The magnetization curve of the spin-½ Heisenberg dimer–plaquette chain

Each cell n ∈ ℤ has spins aₙ, bₙ, cₙ and dₙ of length ½ (ħ = 1), and

H = H₀ − h Sᶻ_total, with H₀ = Σₙ [aₙ·bₙ + aₙ·cₙ + bₙ·dₙ + cₙ·dₙ + 0.25 bₙ·cₙ − 0.5 dₙ·aₙ₊₁].

Bound M, the ground state's Sᶻ per cell, for h ≥ 0.

Bounds on energies, M and h are rounded outwards (lower ones down, upper ones up). Widths come from the printed bounds.

Let e(h) be the ground-state energy per cell. At h = 1.8, the translates of

K = 0.2 a₁·b₁ + 0.8 a₂·b₂ + a₁·c₁ + b₁·d₁ + c₁·d₁ + 0.25 b₁·c₁ − 0.5 d₁·a₂ − 1.1 aᶻ₁ − 0.7 aᶻ₂ − bᶻ₁ − 0.8 bᶻ₂ − 1.8 cᶻ₁ − 1.8 dᶻ₁

add up to H. The lowest sectors of K begin at −2.380 for total Sᶻ = 0 (20 states), −2.792 for 1 (15), −2.815 for 2 (6) and −2.6625 for 3 (1). So e(1.8) ≥ −2.815.

Below, L ≤ e comes in the same way from clusters of up to ten spins, with the best added operator that cancels between translates. These are separate certificates, which are not printed, and L(1.8) = −2.78722 improves on the bound from K. A matrix-product state with ⟨H₀⟩ ≤ ε and magnetization m (both rounded safely) gives e ≤ U = ε − hm, rounded up. Reversing all spins shows that M ≥ 0 for h > 0. A ground state at h is a trial state at h′, so (h′ − h)M ≤ U(h) − L(h′), and the best h′ on each side gives the last column. A cluster certificate proves M = 2 for h > 2.001.

h | ε | m | U | L | proved M
0 | −1.95441 | 0 | −1.95441 | −1.95468 | within ±0.00059
0.2 | −1.95441 | 0 | −1.95441 | −1.95469 | 0 to 0.00079
0.4 | −1.95441 | 0 | −1.95441 | −1.95471 | 0 to 0.0012
0.6 | −1.95441 | 0 | −1.95441 | −1.95476 | 0 to 0.0024
0.8 | −1.95441 | 0 | −1.95441 | −1.95488 | 0 to 0.32
1 | −1.4086 | 0.5989 | −2.0075 | −2.0166 | 0.26 to 0.90
1.2 | −0.9862 | 1 | −2.1862 | −2.1874 | 0.84 to 1.01
1.4 | −0.98627 | 1 | −2.3862 | −2.38727 | 0.9940 to 1.0026
1.6 | −0.98627 | 1 | −2.58627 | −2.58723 | 0.9971 to 1.0048
1.8 | −0.98627 | 1 | −2.78627 | −2.78722 | 0.99 to 1.39
2 | 0.93751 | 2 | −3.06249 | −3.06251 | 1.37 to 2
2.2 | 0.9375 | 2 | −3.4625 | −3.4625 | 2

The trial energy −1.95441 exceeds L(0.8) by at most 0.00047, so M ≤ 0.00047/(0.8 − h) below 0.8. For 0 < h ≤ 0.6, this keeps M within 0 to 0.0024. The trial state at h = 0 has, averaged over n, ⟨aₙ·bₙ⟩ = −0.496, ⟨aₙ·cₙ⟩ = −0.496, ⟨bₙ·dₙ⟩ = −0.496, ⟨cₙ·dₙ⟩ = −0.496, ⟨bₙ·cₙ⟩ = 0.250 and ⟨dₙ·aₙ₊₁⟩ = 0.064.

The trial energy −0.98627 − h exceeds L(1.2) by at most 0.00113 and L(1.8) by at most 0.00095, so 1 − 0.00113/(h − 1.2) ≤ M ≤ 1 + 0.00095/(1.8 − h) in between. For 1.35 ≤ h ≤ 1.65, this keeps M within 0.992 to 1.007, where 1 is 1/2 of saturation. The trial state at h = 1.4 has, averaged over n, ⟨aᶻₙ⟩ = 0.260, ⟨bᶻₙ⟩ = 0.240, ⟨cᶻₙ⟩ = 0.240, ⟨dᶻₙ⟩ = 0.260, ⟨aₙ·bₙ⟩ = −0.246, ⟨aₙ·cₙ⟩ = −0.246, ⟨bₙ·dₙ⟩ = −0.246, ⟨cₙ·dₙ⟩ = −0.246, ⟨bₙ·cₙ⟩ = 0.250 and ⟨dₙ·aₙ₊₁⟩ = 0.127.

At h = 1.6, the rows 1.2 and 1.8 give (−2.1874 + 2.58627)/0.4 ≤ M ≤ (−2.58627 + 2.78722)/0.2. That interval depends on the cluster (a run of sites in the order a₁, b₁, c₁, d₁, a₂, …) as follows. The row a₁…b₂ beats the −2.815 of K on the same cluster, because K has only simple weights and no other added operator.

best of up to three clusters of each length, by the sum of both L | L(1.2) | L(1.8) | M(1.6) | width, as a part of saturation | time
a₁…a₂ | −2.205 | −2.825 | 0.95 to 1.20 | 13% | 0.07 s
a₁…b₂ | −2.204 | −2.805 | 0.95 to 1.10 | 7.5% | 0.2 s
a₁…c₂ | −2.201 | −2.7951 | 0.963 to 1.045 | 4.1% | 0.3 s
a₁…d₂ | −2.1932 | −2.793 | 0.982 to 1.034 | 2.6% | 0.5 s
a₁…a₃ | −2.1889 | −2.7876 | 0.993 to 1.007 | 0.70% | 1 s
first table (up to 10 spins) | −2.1874 | −2.78722 | 0.9971 to 1.0048 | 0.39% | 7 s

The rounded table can't prove an exactly flat plateau, but it limits how wide one can be. A state of magnetization M has ⟨H₀⟩ ≥ L + hM for every row of the first table. To be a ground state it must lie at or below every trial energy, which is possible only between the fields listed here for chosen values of M.

M | ⟨H₀⟩ ≥ | lowest h | highest h
0 | −1.95468 | 0 | (−1.4086 + 1.95468)/0.5989 ≤ 0.92
1 | −0.98722 | (−0.98722 + 1.4086)/(1 − 0.5989) ≥ 1.05 | (0.9375 + 0.98722)/(2 − 1) ≤ 1.93